Effective mass along ∇x from the ground state's density, in a rhombohedral lattice with space group R3c

In the infinite continuum, H = −∇² + (∇²√ρ)/√ρ has ground state √ρ, where

ρ = 1 + 0.15 C₁ − 0.15 C₂
C₁ = sin(x − 2z) − sin(y + 2z) − sin(x − y + 2z)
C₂ = cos(3x − 2y − z) − cos(3x − y + z) − cos(2x − 3y − z) + cos(2x + y + z) + cos(x − 3y + z) − cos(x + 2y − z)

The coordinates are the phases of the reciprocal basis vectors, in which ∇² = ∂x² + ∂x∂y + ∂y² + 0.75∂z². For small k along ∇x the lowest band is φ|k|². Bound φ = m/m*, which is also a mean-field condensate's superfluid fraction at this density.

Bounds and percentage ranges are rounded outwards (lower limits down, upper ones up). Percentages come from the printed numbers.

For periodic u, the state √ρ exp(iκ(x + u)) has energy κ²J, where J = ⟨ρ|∇(x + u)|²⟩ is a mean over the cell. The best u is exact to order κ², so φ = min J. Subdividing the cell proves 0.22 ≤ ρ ≤ 1.78, so φ ≥ 0.22. By Cauchy–Schwarz, any conserved current also gives a lower bound. A uniform one gives φ ≥ 1/⟨1/ρ⟩ ≥ 0.87. At fixed x, ρ averages to 1, so no u(x) improves on φ ≤ 1.

Any u has a residual r = ∇·ρ∇(x + u), and correcting it would lower J by exactly ⟨r (−∇·ρ∇)⁻¹ r⟩. Replacing ρ there by its extremes puts the minimum between J − R/0.22 and J − R/1.78, where R = ⟨r (−∇²)⁻¹ r⟩. These 31 waves are needed, with −∇²f = tf:

wave | t | mean square
f₁ = cos(x − 2z) | 4 | 1/2
f₂ = cos(y + 2z) + cos(x − y + 2z) | 4 | 1
f₃ = sin(3x − y + z) − sin(2x + y + z) | 7.75 | 1
f₄ = sin(3x − 2y − z) − sin(x + 2y − z) | 7.75 | 1
f₅ = sin(2x − 3y − z) + sin(x − 3y + z) | 7.75 | 1
f₆ = sin(2x − y) + sin(x + y) | 3 | 1
f₇ = sin(y + 2z) + sin(x − y + 2z) | 4 | 1
f₈ = cos(2y + z) − cos(2x − 2y + z) | 4.75 | 1
f₉ = cos(3x − y + z) − cos(2x + y + z) | 7.75 | 1
f₁₀ = cos(3x − 2y − z) − cos(x + 2y − z) | 7.75 | 1
f₁₁ = cos(2x − y + 3z) − cos(x + y + 3z) | 9.75 | 1
f₁₂ = cos(2x − y − 3z) − cos(x + y − 3z) | 9.75 | 1
f₁₃ = sin(3x − y − 2z) + sin(2x + y − 2z) | 10 | 1
f₁₄ = sin(3x − 2y + 2z) + sin(x + 2y + 2z) | 10 | 1
f₁₅ = sin(2x − 3y + 2z) − sin(x − 3y − 2z) | 10 | 1
f₁₆ = sin(4x − 2y) + sin(2x + 2y) | 12 | 1
f₁₇ = cos(4x − y − z) − cos(3x + y − z) | 13.75 | 1
f₁₈ = cos(4x − 3y + z) − cos(x + 3y + z) | 13.75 | 1
f₁₉ = cos(3y − 3z) − cos(3x − 3y − 3z) | 15.75 | 1
f₂₀ = cos(4x − 2y + 3z) − cos(2x + 2y + 3z) | 18.75 | 1
f₂₁ = cos(4x − 2y − 3z) − cos(2x + 2y − 3z) | 18.75 | 1
f₂₂ = sin(4x − 2z) | 19 | 1/2
f₂₃ = sin(4y + 2z) + sin(4x − 4y + 2z) | 19 | 1
f₂₄ = sin(5x − y) + sin(4x + y) | 21 | 1
f₂₅ = sin(5x − 4y) + sin(x + 4y) | 21 | 1
f₂₆ = sin(4x − 5y) − sin(x − 5y) | 21 | 1
f₂₇ = sin(6x − 3y) + sin(3x + 3y) | 27 | 1
f₂₈ = sin(5x + 2z) | 28 | 1/2
f₂₉ = sin(5y − 2z) + sin(5x − 5y − 2z) | 28 | 1
f₃₀ = sin(6x − 2y + 2z) + sin(4x + 2y + 2z) | 31 | 1
f₃₁ = sin(6x − 4y − 2z) + sin(2x + 4y − 2z) | 31 | 1

∇x·∇C₁ = f₁ − 0.5 f₂ and ∇x·∇C₂ = 2.5 f₃ − 2 f₄ + 0.5 f₅. So u = 0 has r = 0.15 f₁ − 0.075 f₂ − 0.375 f₃ + 0.3 f₄ − 0.075 f₅ and R = 0.15²×(1/2)/4 + 0.075²×1/4 + 0.375²×1/7.75 + 0.3²×1/7.75 + 0.075²×1/7.75 ≈ 0.03470, giving 0.842 ≤ φ ≤ 0.981, which gains nothing from below. Next vary u in f₃ and f₄.

−∇·(C₁∇f₃) = −(23/8) f₁₀ + (27/8) f₁₁ − (35/8) f₁₇ + (45/8) f₂₀
−∇·(C₂∇f₃) = f₇ − (5/2) f₁₄ − (5/2) f₁₅ + 3 f₁₆ + (19/4) f₂₃ − (21/4) f₂₄ − (21/4) f₂₅ + (27/4) f₂₇ + 14 f₂₈ − (31/4) f₃₀
−∇·(C₁∇f₄) = −(17/8) f₈ + (23/8) f₉ − (27/8) f₁₂ + (35/8) f₁₈ + (39/8) f₁₉ − (45/8) f₂₁
−∇·(C₂∇f₄) = −(3/4) f₆ + f₇ + (5/2) f₁₃ − (5/2) f₁₅ − (19/2) f₂₂ + (21/4) f₂₄ + (21/4) f₂₆ − (27/4) f₂₇ − 7 f₂₉ + (31/4) f₃₁

With coefficients c₃ and c₄, J = 1 + 0.75 c₃ − 0.6 c₄ + 7.75 c₃² + 7.75 c₄². Near its minimum, u = −0.048 f₃ + 0.039 f₄ has J ≈ 0.9702 and
r = 0.15 f₁ − 0.075 f₂ − 0.003 f₃ − 0.00225 f₄ − 0.075 f₅ − 0.0043875 f₆ − 0.00135 f₇ + 0.01243125 f₈ − 0.01681875 f₉ − 0.0207 f₁₀ + 0.0243 f₁₁ + 0.01974375 f₁₂ + 0.014625 f₁₃ + 0.018 f₁₄ + 0.003375 f₁₅ − 0.0216 f₁₆ − 0.0315 f₁₇ − 0.02559375 f₁₈ − 0.02851875 f₁₉ + 0.0405 f₂₀ + 0.03290625 f₂₁ − 0.055575 f₂₂ − 0.0342 f₂₃ + 0.0685125 f₂₄ + 0.0378 f₂₅ + 0.0307125 f₂₆ − 0.0880875 f₂₇ − 0.1008 f₂₈ − 0.04095 f₂₉ + 0.0558 f₃₀ + 0.0453375 f₃₁.
Then R ≈ 0.00676 (its largest parts being 42% from f₁, 21% from f₂ and 11% from f₅), so 0.939 ≤ φ ≤ 0.967. The best u has the symmetry of ∇x·∇ρ, and all such waves up to a cutoff give:

symmetrized waves in u | J ≤ | φ ≥ | φ ≤ | width/(1 − φ) | time
21 with t ≤ 7.75 | 0.9652 | 0.9562 | 0.9641 | 21% | 1 ms
50 with t ≤ 13.75 | 0.9648 | 0.9574 | 0.9639 | 18% | 2 ms
118 with t ≤ 25.75 | 0.9639 | 0.9599 | 0.9634 | 9.4% | 3 ms
273 with t ≤ 43.75 | 0.96291 | 0.96253 | 0.96286 | 0.89% | 7 ms

So 1.03857 ≤ m*/m ≤ 1.03893. The table's percentages take 1 − φ as 0.03714. Second order in ρ − 1 gives 1 − 0.03470, which is provably too high, by 6.5% to 7.4% of 1 − φ. Along ∇z, φ lies in [0.9664, 0.9665], so that direction is lighter.

Changing the modulation gives:

ρ | second order | certified φ
1 + 0.075 C₁ − 0.075 C₂ | 0.9913 | [0.9911, 0.9912]
1 − 0.15 C₂ | 0.9695 | [0.9679, 0.9681]
1 + 0.15 C₁ | 0.9958 | [0.9957, 0.9958]